Bounds on the strength of the ¹A₁ → ¹B₂ line of tropone

Tropone, C₇H₆O, is the planar ring C(O)–CH–CH–CH–CH–CH–CH, numbered 1 to 7 in that order, with O8 on C1. The ring atoms lie on a circle in the yz plane, with z pointing from its centre to C1 and numbers increasing from +z towards +y, and outside bonds are radial. Its bonds, and their symmetric copies, are C1–C2 = 1.47, C2–C3 = 1.37, C3–C4 = 1.43, C4–C5 = 1.37, C1–O8 = 1.24 and C–H = 1.09 Å. Ĥ is the Coulomb Hamiltonian of 8 π electrons (48 more are frozen) in 8 orbitals: π₁² π₂² π₃² π₄² of Hartree–Fock (RHF) in cc-pVDZ, and the 4 virtual π combinations closest to the STO-3G space. Its rounded integrals define a finite-basis problem, not the continuum one. Energies are in mEh, with totals counted from E(RHF) = −343.411 Eh. The Fock levels are π₁ −544 (31% on C1), π₂ −470 (24% each on C4 and C5), π₃ −402 (27% each on C3 and C6), π₄ −313, π₅ 132 (23% each on C2 and C7), π₆ 164 (27% on C1), π₇ 397 (26% each on C4 and C5) and π₈ 412 (34% on C1). Percentages are uncertified weights of orbitals on atoms and, below, of vectors in excitations i → a of the RHF determinant (only the largest are listed). The active orbitals are then relaxed to minimize the mean energy of the two states below (CASSCF), and keep their names.

ψ₀ is the lowest of 900 ¹A₁ states and ψ₁ the lowest of 864 ¹B₂ states (in C₂v), ω above it. Bound T = |⟨ψ₁|Σy|ψ₀⟩|, with the sum over electrons, in bohr, and this component's oscillator strength f = ⅔ωT² (ω in Eh), given sharp floors under the next level of each symmetry. The trial pairs φ₀, φ₁ start from the determinant with RHF's occupations and its best combination of single excitations (rank 0/1), and are improved by the Ritz method in their Krylov spaces. Bounds are rounded outwards. Widths are taken from the printed bounds; other table entries, intermediate steps and diagnostics use unrounded values.

As an exception, the bounds on f come from the printed ones on T and ω. The sines s₀ and s₁ and the margin e are rounded up, and the percentage after “at least” down.

ψ₁ is 47% π₄ → π₅, 11% π₄² → π₅ π₆ and 10% π₂ → π₅. The second levels, rounded down and proved by untimed Cholesky factorizations, are β = 74 for ¹A₁ (26% π₃ → π₅) and 124 for ¹B₂ (17% π₂ → π₅). Filling the highest eigenvalues of y in these orbitals, 3.05, 2.51, 1.33 and 0, with 8 electrons gives ‖Σy‖ ≤ 13.8.

A trial state with mean energy E and spread σ is within an angle tan θ ≤ σ/(β − E) of its target; call the resulting sines s₀ and s₁. Let t = |⟨φ₁|Σy|φ₀⟩|, and let Δ_j = √(‖Σy φ_j‖² − t²) be the size of whatever else the operator makes of φ_j. Splitting each ψ along and across its φ, Cauchy–Schwarz puts T within e = s₁Δ₀ + s₀Δ₁ + s₀s₁‖Σy‖ of t cos θ₀ cos θ₁.

At Krylov 16, tan θ₀ ≤ 0.1707/(74 + 108.89) and tan θ₁ ≤ 8.229/(124 − 68.69), so s₀ = 0.000934 and s₁ = 0.148. There t = 0.5325, Δ₀ = 2.02 (29% π₂ → π₅ and 24% π₃ → π₆) and Δ₁ = 2.62 (20% π₄² → π₅² and 13% π₃ → π₅). So e = 0.148×2.02 + 0.000934×2.62 + 0.000934×0.148×13.8 ≈ 0.31, and T lies between 0.9891×0.5325 − e and 0.5325 + e, in [0.22, 0.84]. Temple's corrections σ²/(β − E) are 0.000159 and 1.22, which put ω in [176.3, 177.6] about E₁ − E₀ = 177.58.
trial pair | dimensions | ms | t | Δ₀ | Δ₁ | s₀ | s₁ | T | ω | f
rank 0/1 | 1/8 | 0.5 | 1.302 | 2.39 | 3.07 | no bound, as E > β | – | – | – | –
Krylov 2 | 2/2 | 3 | 1.172 | 2.05 | 2.91 | 0.639 | 0.998 | [0, 14] | [−1475, 313] | ≤ 41
Krylov 4 | 4/4 | 7 | 0.9900 | 1.90 | 2.87 | 0.254 | 0.940 | [0, 6.8] | [−18, 214] | ≤ 6.6
Krylov 6 | 6/6 | 10 | 0.8048 | 1.94 | 2.78 | 0.105 | 0.845 | [0, 4.0] | [78, 191] | [0, 2.1]
Krylov 8 | 8/8 | 13 | 0.6566 | 1.98 | 2.71 | 0.0370 | 0.693 | [0, 2.5] | [134, 182] | [0, 0.76]
Krylov 12 | 12/12 | 18 | 0.5533 | 2.01 | 2.65 | 0.00394 | 0.238 | [0, 1.1] | [174.9, 178.2] | [0, 0.15]
Krylov 16 | 16/16 | 23 | 0.5325 | 2.02 | 2.62 | 0.000934 | 0.148 | [0.22, 0.84] | [176.3, 177.6] | [0.005, 0.084]
Krylov 24 | 24/24 | 32 | 0.5291 | 2.02 | 2.61 | 1.07×10⁻⁵ | 0.00713 | [0.514, 0.544] | [177.480, 177.484] | [0.0312, 0.0351]

At Krylov 24, 99.8% of e comes from the upper state's angle alone; the upper state is 55 below its β, and the lower one 183. T's interval, of first order in the errors, is 5.7% of its middle wide, while ω's, of second order, is 0.0023%. This space has no diffuse or outer correlating orbitals, so the real line can lie far from the model's. The starting pair gives f = 0.210, at least 498% too high.